Hf³⁹⁺ with a weaker or stronger exclusion principle

Hf³⁹⁺ (arsenic-like hafnium) has 33 electrons and a fixed nucleus, with H = Σᵢ(−½∇ᵢ² − 72/rᵢ) + W (continuum, nonrelativistic, atomic units), where W sums 1/rᵢⱼ over 528 pairs. Suppose that the electrons were fermions with g spin states: g = 2 is the real case, and g = 33 has the same lowest energy as bosons. Bound the lowest energy E(g) for g = 1, 2, 5, 8, 12 and 33.

Bounds on energies and on their ratios are rounded outwards (lower ones down, upper ones up). Gaps and percentages come from the printed numbers.

Without W, shell n holds gn² particles at −2592/n²:

g | shell populations | Σ 1/(2n²) | E(g) ≥
1 | 1, 4, 9, 16, 3 | 103/50 | −10680
2 | 2, 8, 18, 5 | 101/32 | −16362
5 | 5, 20, 8 | 49/9 | −28224
8 | 8, 25 | 57/8 | −36936
12 | 12, 21 | 69/8 | −44712
33 | 33 | 33/2 | −85536

Smearing the 33 electrons to Gaussians of width s lowers their repulsion, and their difference from a screening charge (charges q shaped like exp(−r²/a²)) has a positive Coulomb energy. Dropping that square gives Onsager's inequality W ≥ Σᵢu(rᵢ) − D, with u(r) = maxₛ[Σq erf(r/√(a² + s²))/r − 1/(√(2π)s)] and D = ΣΣqq′/√(π(a² + a′²)). That leaves independent electrons, whose lowest levels we add up. This holds for every g, with g(2l + 1) places in each level of −½∇² − 72/r + u.

For g = 1, (q, a) = (1.8, 0.033), (5.5, 0.091), (14, 0.23), (11.5, 0.44) gives D ≤ 1798.40 and, per electron, the lower bounds 1s −2401.25, 2s −491.72, 2p³ −484.40, 3s −172.15, 3p³ −167.95, 3d⁵ −159.68, 4s −79.67, 4p³ −77.41, 4d⁵ −73.03, 4f⁷ −66.93, 5s −45.34, 5p² −44.15, so E(1) ≥ −7099.77 − 1798.40 ≥ −8899. Hartree–Fock for 1s 2s 2p³ 3s 3p³ 3d⁵ 4s 4p³ 4d⁵ 4f⁷ 5s 5p² gives E(1) ≤ −8799.

For g = 2, (q, a) = (1.6, 0.02), (5.6, 0.056), (16.7, 0.15), (9.1, 0.34) gives D ≤ 2818.27 (the unrounded sum of self-energies near 51.1, 223, 742, 97.2 and cross terms near 170, 199, 48.2, 659, 167, 461) and, per electron, the lower bounds 1s² −2302.06, 2s² −435.05, 2p⁶ −420.94, 3s² −147.62, 3p⁶ −141.06, 3d¹⁰ −128.71, 4s² −70.82, 4p³ −67.94, so E(2) ≥ −10774.02 − 2818.27 ≥ −13593. Hartree–Fock for [Ar] 3d¹⁰ 4s² 4p³ gives E(2) ≤ −13383.

For g = 5, (q, a) = (3.3, 0.015), (8.8, 0.05), (12, 0.09), (8.8, 0.22) gives D ≤ 4998.27 and, per electron, the lower bounds 1s⁵ −2109.86, 2s⁵ −360.13, 2p¹⁵ −332.52, 3s⁵ −127.14, 3p³ −118.27, so E(5) ≥ −18328.26 − 4998.27 ≥ −23327. Hartree–Fock for 1s⁵ 2s⁵ 2p¹⁵ 3s⁵ 3p³ gives E(5) ≤ −22855.

For g = 8, (q, a) = (2.3, 0.011), (4.9, 0.022), (16.9, 0.068), (8.9, 0.12) gives D ≤ 6852.88 and, per electron, the lower bounds 1s⁸ −1985.12, 2s⁸ −319.77, 2p¹⁷ −286.34, so E(8) ≥ −23306.90 − 6852.88 ≥ −30160. Hartree–Fock for 1s⁸ 2s⁸ 2p¹⁷ gives E(8) ≤ −29476.

For g = 12, (q, a) = (3, 0.01), (7.6, 0.021), (10.9, 0.066), (11.5, 0.11) gives D ≤ 7998.28 and, per electron, the lower bounds 1s¹² −1893.91, 2s¹² −310.63, 2p⁹ −275.78, so E(12) ≥ −28936.50 − 7998.28 ≥ −36935. Hartree–Fock for 1s¹² 2s¹² 2p⁹ gives E(12) ≤ −36065.

For g = 33, (q, a) = (4.1, 0.0088), (17.6, 0.018), (11.3, 0.036) gives D ≤ 20092.53 (the unrounded sum of self-energies near 762, 6865, 1415 and cross terms near 4064, 1411, 5576) and, per electron, the lower bounds 1s³³ −1386.45, so E(33) ≥ −45752.85 − 20092.53 ≥ −65846. Hartree–Fock for 1s³³ gives E(33) ≤ −63661. By hand, 33 copies of exp(−ζr) with ζ = 72 − 5 × 32/16 = 62 give −33ζ²/2 ≤ −63426.

Each gap, split by evaluating the steps in the determinant, against its exchange and self-interaction energy X (uncertified):

g | gap | gap/upper bound's size | smearing loss | dropped square | the rest | X | gap/X
1 | 100 | 1.1% | 37 | 61 | 2 | 179 | 0.56
2 | 210 | 1.6% | 93 | 115 | 2 | 225 | 0.93
5 | 472 | 2.1% | 213 | 255 | 4 | 304 | 1.6
8 | 684 | 2.3% | 306 | 373 | 5 | 361 | 1.9
12 | 870 | 2.4% | 380 | 483 | 7 | 393 | 2.2
33 | 2185 | 3.4% | 893 | 1273 | 19 | 624 | 3.5

Thomas–Fermi theory would make E proportional to g^(2/3), which ratios of the bounds can test.

g | (g/2)^(2/3) | E(g)/E(2), certified | that scaling is
1 | 0.630 | 0.647 to 0.665 | too small
5 | 1.842 | 1.681 to 1.744 | too large
8 | 2.520 | 2.168 to 2.254 | too large
12 | 3.302 | 2.653 to 2.760 | too large
33 | 6.481 | 4.683 to 4.921 | too large

So the exclusion principle costs Hf³⁹⁺ between 50068 and 52463 hartree.